Is there a bond in the 5gφ state of NeH¹⁰⁺?

An electron in ℝ³ has H = −½Δ − 10/r_A − 1/r_B in atomic units, with A and B fixed R apart. In ξ = (r_A+r_B)/R and η = (r_B−r_A)/R, the level that becomes 5g in the united atom, 5gφ, has axial angular momentum m = 3, no node in ξ and one node in η. With its energy E(R), does W = E + 10/R have a well, or dip under its limit at infinite R?

Bounds are rounded outwards (lower ones down, upper ones up), with distances after "good to" rounded up. The percentage and the limit on t come from the printed numbers, and are rounded down.

4fφ and 5gφ never cross, so at large R they end at −25/8 (n = 4 on A) and −2 (n = 5 on A), 5gφ with parabolic numbers n₁ = 0, n₂ = 1. There W ≈ −2 + 9/R − 3/(4R²) + 9/(4R³) (uncertified), which repels at long range through the charges 1 and 9 of the fragments.

With E = −2p²/R², 2r_Ar_B(H−E) is the sum of X = −∂(ξ²−1)∂ + 9/(ξ²−1) + p²(ξ²−1) − 11Rξ on ξ > 1 and Y = −∂(1−η²)∂ + 9/(1−η²) + p²(1−η²) − 9Rη on |η| < 1. X's lowest eigenvalue α and Y's second β grow with p and cancel at the level, so 5gφ lies above a trial energy exactly when α + β > 0 there. On Laguerre and Legendre series, X and Y are diagonal plus a sum of squares. Dropping the squares beyond a cut gives exact floors under α and β, and zeroing the coefficients beyond it gives ceilings. At R = 31.2, cuts at N Laguerre and L Legendre terms give:
N | L | W ≥ | W ≤ | above −2?
2 | 13 | −3.913 | −1.405 | undecided
2 | 15 | −2.504 | −1.554 | undecided
2 | 17 | −2.157 | −1.648 | undecided
2 | 19 | −1.885 | −1.693 | yes
2 | 21 | −1.739 | −1.708 | yes
2 | 24 | −1.714 | −1.712 | yes

By the virial theorem the product RE falls as R grows, with slope −⟨−½Δ⟩. So a floor under E at R keeps W ≥ −2 inwards as far as (RE + 10)/(−2). From R = 40:
E(40) ≥ −2.03, so RW ≥ 40×(−2.03) + 10 = −71.2, good to 35.6.
E(35.6) ≥ −2.03, so RW ≥ 35.6×(−2.03) + 10 = −62.268, good to 31.2.
E(31.2) ≥ −2.04, so RW ≥ 31.2×(−2.04) + 10 = −53.648, good to 26.9.
E(26.9) ≥ −2.04, so RW ≥ 26.9×(−2.04) + 10 = −44.876, good to 22.5.
E(22.5) ≥ −2.05, so RW ≥ 22.5×(−2.05) + 10 = −36.125, good to 18.1.
E(18.1) ≥ −2.06, so RW ≥ 18.1×(−2.06) + 10 = −27.286, good to 13.7.
E(13.7) ≥ −2.08, so RW ≥ 13.7×(−2.08) + 10 = −18.496, good to 9.3.
E(9.3) ≥ −2.12, so RW ≥ 9.3×(−2.12) + 10 = −9.716, good to 4.9.
E(4.9) ≥ −2.21, so RW ≥ 4.9×(−2.21) + 10 = −0.829, good to 0.5.
E(0.5) ≥ −2.42, so RW ≥ 0.5×(−2.42) + 10 = 8.79, which isn't negative.
These 10 steps (0.1 s) prove W ≥ −2 for all R ≤ 40. They exclude neither a well above −2 nor one beyond 40. The 9/R alone would allow steps of 9/2 ≈ 4.5; the first is 4.4, and the shortest but the last 4.3.

At R = 31.2, E ≤ −2.0327 lies at least 0.0327 under −2, which is at least 10.2% of the repulsion 10/31.2. Multiplying both charges by t and dividing R by t multiplies E by t² and the repulsion by t³, so 5gφ would dip under its limit for t < 0.102.